A waveguide of width 4 with five bulges

x | 0 | 4 | 10 | 12 | 13 | 15 | 18 | 24 | 27 | 28 | 29 | 31 | 33
ceiling | 4 | 5 | 4 | 6 | 3 | 6 | 3 | 6 | 5 | 6 | 5 | 2 | 4
floor | 0 | 0 | 0 | 0 | 0 | 0 | 0 | 0 | 0 | 0 | 0 | 0 | 0

Two hard walls run straight between these heights, and level beyond them. Bound the eigenvalues λₙ of −∇² below the continuum.

Bounds are rounded outwards (lower ones down, upper ones up), and all levels with the potential V are rounded down. Gaps and percentages come from the printed numbers.

The continuum's edge is π²/16 = 0.6168503. A cross-section of width w costs at least V = π²/w², so the lowest level of −f″ + Vf is a lower bound. Trial states f(x) times the local transverse ground state instead see W = V + (π²(a² + ab + b²)/3 + (a − b)²/4)/w², where a and b are the floor's and ceiling's slopes. So every level of −f″ + Wf is an upper bound (Born–Huang).

x | w | a, b | Ww²
0 to 4 | 4 to 5 | 0, 1/4 | 49π²/48 + 1/64 = 10.09
4 to 10 | 5 to 4 | 0, −1/6 | 109π²/108 + 1/144 = 9.968
10 to 12 | 4 to 6 | 0, 1 | 4π²/3 + 1/4 = 13.41
12 to 13 | 6 to 3 | 0, −3 | 4π² + 9/4 = 41.73
13 to 15 | 3 to 6 | 0, 3/2 | 7π²/4 + 9/16 = 17.83
15 to 18 | 6 to 3 | 0, −1 | 4π²/3 + 1/4 = 13.41
18 to 24 | 3 to 6 | 0, 1/2 | 13π²/12 + 1/16 = 10.75
24 to 27 | 6 to 5 | 0, −1/3 | 28π²/27 + 1/36 = 10.26
27 to 28 | 5 to 6 | 0, 1 | 4π²/3 + 1/4 = 13.41
28 to 29 | 6 to 5 | 0, −1 | 4π²/3 + 1/4 = 13.41
29 to 31 | 5 to 2 | 0, −3/2 | 7π²/4 + 9/16 = 17.83
31 to 33 | 2 to 4 | 0, 1 | 4π²/3 + 1/4 = 13.41

At the energy edge − κ², the solution that decays on the left starts with f′/f = κ. By Sturm, a level lies lower exactly if f has a node or ends with f′/f < −κ. In unit steps, integrate with each step's least V at κ = 0.5, and with its largest W at κ = 0.36. The integration carries unrounded values.

to x | w there | least V | f′/f | largest W | f′/f
1 | 17/4 | 0.546 | 0.455 | 0.631 | 0.370
2 | 9/2 | 0.487 | 0.397 | 0.559 | 0.323
3 | 19/4 | 0.437 | 0.336 | 0.498 | 0.253
4 | 5 | 0.395 | 0.273 | 0.447 | 0.169
5 | 29/6 | 0.395 | 0.236 | 0.427 | 0.091
6 | 14/3 | 0.422 | 0.236 | 0.458 | 0.056
7 | 9/2 | 0.453 | 0.260 | 0.492 | 0.058
8 | 13/3 | 0.487 | 0.301 | 0.531 | 0.096
9 | 25/6 | 0.526 | 0.351 | 0.574 | 0.165
10 | 4 | 0.568 | 0.406 | 0.623 | 0.254
11 | 5 | 0.395 | 0.310 | 0.838 | 0.463
12 | 6 | 0.274 | 0.162 | 0.536 | 0.352
13 | 3 | 0.274 | 0.057 | 4.636 | 1.989
14 | 9/2 | 0.487 | 0.164 | 1.982 | 1.274
15 | 6 | 0.274 | 0.058 | 0.881 | 0.762
16 | 5 | 0.274 | −0.035 | 0.536 | 0.463
17 | 4 | 0.395 | −0.008 | 0.838 | 0.550
18 | 3 | 0.617 | 0.225 | 1.490 | 0.926
19 | 7/2 | 0.806 | 0.509 | 1.195 | 0.856
20 | 4 | 0.617 | 0.503 | 0.878 | 0.684
21 | 9/2 | 0.487 | 0.417 | 0.672 | 0.522
22 | 5 | 0.395 | 0.315 | 0.531 | 0.373
23 | 11/2 | 0.326 | 0.207 | 0.430 | 0.228
24 | 6 | 0.274 | 0.092 | 0.356 | 0.073
25 | 17/3 | 0.274 | −0.003 | 0.320 | −0.097
26 | 16/3 | 0.307 | −0.064 | 0.361 | −0.255
27 | 5 | 0.347 | −0.090 | 0.411 | −0.453
28 | 6 | 0.274 | −0.205 | 0.536 | −0.729
29 | 5 | 0.274 | −0.381 | 0.536 | −2.406
30 | 7/2 | 0.395 | −0.567 | 1.456 | node
31 | 2 | 0.806 | −0.364 | 4.459 | –
32 | 3 | 1.097 | 0.324 | 3.352 | –
33 | 4 | 0.617 | 0.427 | 1.490 | –

The first ends above −0.5 with no node, so no level is below 0.3668. The second has a node, so λ₁ ≤ 0.4873. These and finer steps give these levels, where with V only the first is a bound:

step | levels with V | with W
1 | 0.3692, 0.4114, 0.4958, 0.5569, 0.61541 | 0.4820, 0.5395
1/4 | 0.3949, 0.4826, 0.5267, 0.60744 | 0.4519, 0.5225
1/32 | 0.4028, 0.4964, 0.5477 | 0.4438, 0.5178

Cutting off a lead 1.5 widths down with a Robin wall of coefficient κ leaves a tail that costs at least its threshold minus κ². So λₙ is at least the smaller of that and the cut region's n-th level, which finite elements bound by Lehmann–Goerisch. The same functions, with tails that decay at the rate κ, give upper bounds. Binding is the edge minus the upper bound.

n | κ | lower | upper | binding/edge | gap/binding
1 | 0.4373 | 0.425553 | 0.425557 | 31.0% | 0.0021%
2 | 0.3231 | 0.512376 | 0.512379 | 16.9% | 0.0029%

Neumann cuts at x = 0 and 33 leave level 3 at or above 0.6391, so exactly two levels lie below the edge. Of the binding energies of the first two, in steps of 1/32, V gives 112% and 115%, and W gives 90% and 95%. The stepped V also has one spurious level.